Rotating before bounding: an Ising–XXZ model on a tree of five sites

Each site has a spin ½ with Pauli matrices X, Y, Z, and a string is a product of these. Enclose the lowest eigenvalue E₀ of
  (a) H = Z₁Z₂ + Z₂Z₃ + Z₂Z₄ + Z₄Z₅ + X₄X₅ + Y₄Y₅ + X₂X₃ + Y₂Y₃
  (b) H = 4Z₁Z₂ + 4Z₂Z₃ + 4Z₂Z₄ + 4Z₄Z₅ + X₁X₂ + Y₁Y₂ + X₄X₅ + Y₄Y₅

Bounds, including intermediate ones, are rounded outwards (lower ones down, upper ones up). Percentages come from the rounded numbers as printed.

(a) A sum Σ aP of mutually anticommuting strings squares to Σ a², so it is at least −√(Σ a²). Splitting the terms into such groups,
  Z₁Z₂ + X₂X₃ ≥ −√(1 + 1) = −√2
  Z₂Z₄ + X₄X₅ ≥ −√(1 + 1) = −√2
  Z₂Z₃ + Y₂Y₃ + Z₄Z₅ + Y₄Y₅ ≥ −4 (term by term)
and E₀ ≥ −4 − 2√2 ≥ −6.8285.

A unitary U = exp(iθG/2) keeps the spectrum but changes this bound, so G and θ can be chosen to improve it. A string P that anticommutes with G becomes U†PU = cP + i·sPG, where c = cos θ and s = sin θ. G = Y₂X₃Z₄ with c = 0.6, s = 0.8 sends
  Z₁Z₂ → 0.6Z₁Z₂ + 0.8Z₁X₂X₃Z₄, Z₂Z₄ → 0.6Z₂Z₄ + 0.8X₂X₃, X₄X₅ → 0.6X₄X₅ + 0.8Y₂X₃Y₄X₅, Y₄Y₅ → 0.6Y₄Y₅ − 0.8Y₂X₃X₄Y₅, X₂X₃ → 0.6X₂X₃ − 0.8Z₂Z₄, Y₂Y₃ → 0.6Y₂Y₃ + 0.8Z₃Z₄
and gives H′ = 0.6Z₁Z₂ + 0.8Z₁X₂X₃Z₄ + Z₂Z₃ − 0.2Z₂Z₄ + 1.4X₂X₃ + Z₄Z₅ + 0.6X₄X₅ + 0.8Y₂X₃Y₄X₅ + 0.6Y₄Y₅ − 0.8Y₂X₃X₄Y₅ + 0.6Y₂Y₃ + 0.8Z₃Z₄.
G = Z₁X₂X₃Y₄X₅ with c = 0.6, s = 0.8 sends
  0.6Z₁Z₂ → 0.36Z₁Z₂ − 0.48Y₂X₃Y₄X₅, 0.8Z₁X₂X₃Z₄ → 0.48Z₁X₂X₃Z₄ + 0.64X₄X₅, 0.6X₄X₅ → 0.36X₄X₅ − 0.48Z₁X₂X₃Z₄, 0.8Y₂X₃Y₄X₅ → 0.48Y₂X₃Y₄X₅ + 0.64Z₁Z₂, 0.6Y₄Y₅ → 0.36Y₄Y₅ + 0.48Z₁X₂X₃Z₅, −0.8Y₂X₃X₄Y₅ → −0.48Y₂X₃X₄Y₅ − 0.64Z₁Z₂Z₄Z₅
and gives H″ = Z₁Z₂ + X₄X₅ + Z₂Z₃ − 0.2Z₂Z₄ + 1.4X₂X₃ + Z₄Z₅ + 0.36Y₄Y₅ + 0.48Z₁X₂X₃Z₅ − 0.48Y₂X₃X₄Y₅ − 0.64Z₁Z₂Z₄Z₅ + 0.6Y₂Y₃ + 0.8Z₃Z₄.

Grouping again,
  Z₁Z₂ + 1.4X₂X₃ − 0.48Y₂X₃X₄Y₅ ≥ −1.787
  Z₂Z₃ ≥ −1
  0.6Y₂Y₃ − 0.64Z₁Z₂Z₄Z₅ ≥ −0.878
  −0.2Z₂Z₄ + 0.36Y₄Y₅ ≥ −0.412
  0.8Z₃Z₄ + X₄X₅ + 0.48Z₁X₂X₃Z₅ ≥ −1.368
  Z₄Z₅ ≥ −1
so E₀ ≥ −6.445.

For an upper bound, use the original H and start from the uniform mixture with X₂X₃ = Y₂Y₃ = Z₄Z₅ = Y₄Y₅ = −1. Apply U in turn for
  G = Z₁Y₂X₃, c₁ = 15/17, s₁ = 8/17
  G = Z₂X₄Y₅, c₂ = 24/25, s₂ = −7/25
Only products of the fixed strings have nonzero means in the starting state, so ⟨Z₁Z₂⟩ = −s₁ = −8/17, ⟨Z₂Z₃⟩ = ⟨Z₄Z₅⟩ = −1, ⟨Z₂Z₄⟩ = s₂ = −7/25, ⟨X₄X₅⟩ = ⟨Y₄Y₅⟩ = −c₂ = −24/25, ⟨X₂X₃⟩ = ⟨Y₂Y₃⟩ = −c₁c₂ = −72/85. This gives ⟨H⟩ = −8/17 − 1 − 7/25 − 1 − 24/25 − 24/25 − 72/85 − 72/85 = −541/85 ≤ −6.3647.

Hence −6.445 ≤ E₀ ≤ −6.3647, a gap of 1.3% of the trial energy's depth below the spectrum's mean (at 0). Numerically (uncertified) E₀ ≈ −6.3778, so the lower bound has 84% of the slack.

(b) Grouping the terms,
  Y₁Y₂ + 4Z₂Z₃ ≥ −√(1 + 16) = −√17
  4Z₂Z₄ + X₄X₅ ≥ −√(16 + 1) = −√17
  X₁X₂ + 4Z₁Z₂ + 4Z₄Z₅ + Y₄Y₅ ≥ −10 (term by term)
and E₀ ≥ −10 − 2√17 ≥ −18.2463.

G = Z₂Y₄X₅ with c = 0.96, s = −0.28 sends
  4Z₂Z₄ → 3.84Z₂Z₄ − 1.12X₄X₅, X₁X₂ → 0.96X₁X₂ − 0.28X₁Y₂Y₄X₅, Y₁Y₂ → 0.96Y₁Y₂ + 0.28Y₁X₂Y₄X₅, X₄X₅ → 0.96X₄X₅ + 0.28Z₂Z₄, Y₄Y₅ → 0.96Y₄Y₅ − 0.28Z₂Z₅
and gives H′ = 4Z₁Z₂ + 4Z₂Z₃ + 4.12Z₂Z₄ − 0.16X₄X₅ + 4Z₄Z₅ + 0.96X₁X₂ − 0.28X₁Y₂Y₄X₅ + 0.96Y₁Y₂ + 0.28Y₁X₂Y₄X₅ + 0.96Y₄Y₅ − 0.28Z₂Z₅.

Grouping again,
  0.96X₁X₂ + 4Z₂Z₃ + 0.28Y₁X₂Y₄X₅ ≥ −4.124
  4Z₁Z₂ ≥ −4
  0.96Y₁Y₂ + 4.12Z₂Z₄ ≥ −4.231
  −0.16X₄X₅ − 0.28X₁Y₂Y₄X₅ ≥ −0.323
  −0.28Z₂Z₅ + 0.96Y₄Y₅ ≥ −1
  4Z₄Z₅ ≥ −4
so E₀ ≥ −17.678.

For an upper bound, use the original H and take these blocks side by side (unnormalized, with Z = 1 on ↑):
  |↑↓↓⟩ − 7|↓↑↓⟩ on sites 1, 2 and 3, with ⟨Z₂⟩ = 24/25, ⟨X₁X₂⟩ = ⟨Y₁Y₂⟩ = −7/25, ⟨Z₁Z₂⟩ = −1, ⟨Z₂Z₃⟩ = −24/25
  |↑↓⟩ − 4|↓↑⟩ on sites 4 and 5, with ⟨Z₄⟩ = −15/17, ⟨X₄X₅⟩ = ⟨Y₄Y₅⟩ = −8/17, ⟨Z₄Z₅⟩ = −1
A term's mean is the product of its parts' means in the blocks. This gives ⟨H⟩ = 4·(−1) + 4·(−24/25) + 4·(24/25)·(−15/17) + 4·(−1) − 7/25 − 7/25 − 8/17 − 8/17 = −1422/85 ≤ −16.7294.

Hence −17.678 ≤ E₀ ≤ −16.7294, a gap of 5.7% of the trial energy's depth below the spectrum's mean (at 0). Numerically E₀ ≈ −16.7556, so the lower bound has 97% of the slack.